A one-dimensional complex A₂BC with contact forces

The real line holds two bosons A of mass 2 and charge −1, one particle B of mass 9 and charge 1 and one particle C of mass 2 and charge 6. H = Σpᵢ²/2mᵢ + Σgᵢⱼδ(xᵢ − xⱼ) over six pairs (ħ = 1), with the charges' products g(AA) = 1, g(AB) = −1, g(AC) = −6 and g(BC) = 6. Is A₂BC stable, and where is the bottom E of its spectrum?

Decimal bounds are rounded outwards (lower ones down, upper ones up). Percentages come from the printed bounds.

A pair of reduced mass μ has the cusp exp(−κ|x|), with κ = −μg: κ(AA) = −1 × 1 = −1, κ(AB) = 1 × 18/11 = 18/11, κ(AC) = 6 × 1 = 6 and κ(BC) = −6 × 18/11 = −108/11. So AB is bound at −½ × 18/11 × 1 = −9/11 and AC is bound at −½ × 6 × 6 = −18.

Hall–Post: the internal kinetic energy is the sum of the pairs' relative ones with weights (mᵢ + mⱼ)/15, and each weight divides that pair's energy. Dropping the AA and BC repulsion leaves E ≥ −2 × (9/11)/(11/15) − 2 × 18/(4/15) = −16605/121 ≥ −137.2315.

Barta: E is at least the least Hψ/ψ of any positive ψ. The product ψ of the six cusps cancels every δ, and decays in each gap at the rate a = Σκ of the pairs spanning it. With vᵢ = −∂ᵢ ln ψ/mᵢ, the six orderings up to reflection have
ordering | a | v | Hψ/ψ = −Σ½mv²
AABC | 73/11, 168/11, 24/11 | −73/22, −95/22, 16/11, 12/11 | −5329/484 − 9025/484 − 1152/121 − 144/121 = −9769/242
AACB | 73/11, 168/11, −72/11 | −73/22, −95/22, 120/11, −8/11 | −5329/484 − 9025/484 − 14400/121 − 288/121 = −3323/22
ABAC | 73/11, −35/11, 24/11 | −73/22, 12/11, −59/22, 12/11 | −5329/484 − 648/121 − 3481/484 − 144/121 = −5989/242
ABCA | 73/11, −35/11, 73/11 | −73/22, 12/11, −54/11, 73/22 | −5329/484 − 648/121 − 2916/121 − 5329/484 = −12457/242
ACAB | 73/11, −35/11, −72/11 | −73/22, 54/11, 37/22, −8/11 | −5329/484 − 2916/121 − 1369/484 − 288/121 = −887/22
BAAC | −72/11, −35/11, 24/11 | 8/11, −37/22, −59/22, 12/11 | −288/121 − 1369/484 − 3481/484 − 144/121 = −299/22
The least value, in AACB, proves E ≥ −3323/22 ≥ −151.0455. The rate between B and A₂C is −72/11, so ψ is not normalizable and is no trial state.

The v need not be a gradient. Squaring ∂ᵢ + mᵢvᵢ proves E ≥ −max Σ½mv² whenever the separation speeds of two neighbours, before and after their exchange, add up to at least −2g: −2 for AA, 2 for AB, 12 for AC and −12 for BC. The optimum rounds to this, with v reversed and negated in mirror images.
ordering | v | Σ½mv²
AABC | −3.02, −4.02, 1.56, 0 | 36.232
AACB | −1.94, −2.94, 4.88, 0 | 36.2216
ABAC | −3.09, 0.49, −3.09, 4 | 36.17665
ABCA | −4.44, 0.99, −2.45, 2.46 | 36.17815
ACAB | −4.66, −0.45, 3.73, 0.3 | 36.236
BAAC | −0.14, −1.72, −2.72, 5.07 | 36.1499
In AACB, for instance, AA has 2 × (−1) = −2, AC has 7.82 + 4.18 = 12 with ACAB and CB has −4.88 − 1.56 = −6.44 with AABC. Hence E ≥ −36.236.

For an upper bound, let the rate in a gap depend freely on the two groups that it separates: a = 6.3 for A–ABC, 0.01 for B–A₂C, 10.9 for C–A₂B, 11 for A₂–BC and 6.3 for AB–AC.
ordering | probability, rounded to sum to 1 | v | Σ½mv² | contacts Σga
AABC | 0.0003 | −3.15, −2.35, 1/90, 5.45 | 45.15 | 6.3 − 11 + 65.4 = 60.7
AACB | 0.2659 | −3.15, −2.35, 5.495, 1/900 | 45.64 | 6.3 − 66 + 0.06 = −59.64
ABAC | 0.0004 | −3.15, 0, −2.3, 5.45 | 44.92 | −6.3 − 6.3 − 65.4 = −78
ABCA | 0.0007 | −3.15, 0, 0, 3.15 | 19.85 | −6.3 + 37.8 − 37.8 = −6.3
ACAB | 0.4643 | −3.15, 0, 3.145, 1/900 | 19.81 | −37.8 − 37.8 − 0.01 = −75.61
BAAC | 0.2684 | −1/900, −3.145, −2.3, 5.45 | 44.88 | −0.01 + 6.3 − 65.4 = −59.11
The unrounded entries give E ≤ −33.4258, and sums of 3, 8 and 24 such functions, with identical particles told apart and then symmetrized, give −33.8016, −34.0667 and −34.1530 (1.5 s).

Against E ≤ −34.1530, relative gaps are 302% for Hall–Post, 342% for Barta and 6.0% for the unrounded v, whose bound is −36.2007 (20 ms). Dropping the AA repulsion lowers that to −39.019. Dropping the BC repulsion lowers that to −39.530.

The same bound on the fragments gives thresholds of at least −35.7537 for B + A₂C, −207/11 for AB + AC, at least −18.0610 for A + ABC, at least −1.2174 for C + A₂B and 0 for A₂ + BC. The upper bound is not below the value for B + A₂C, so stability is left open.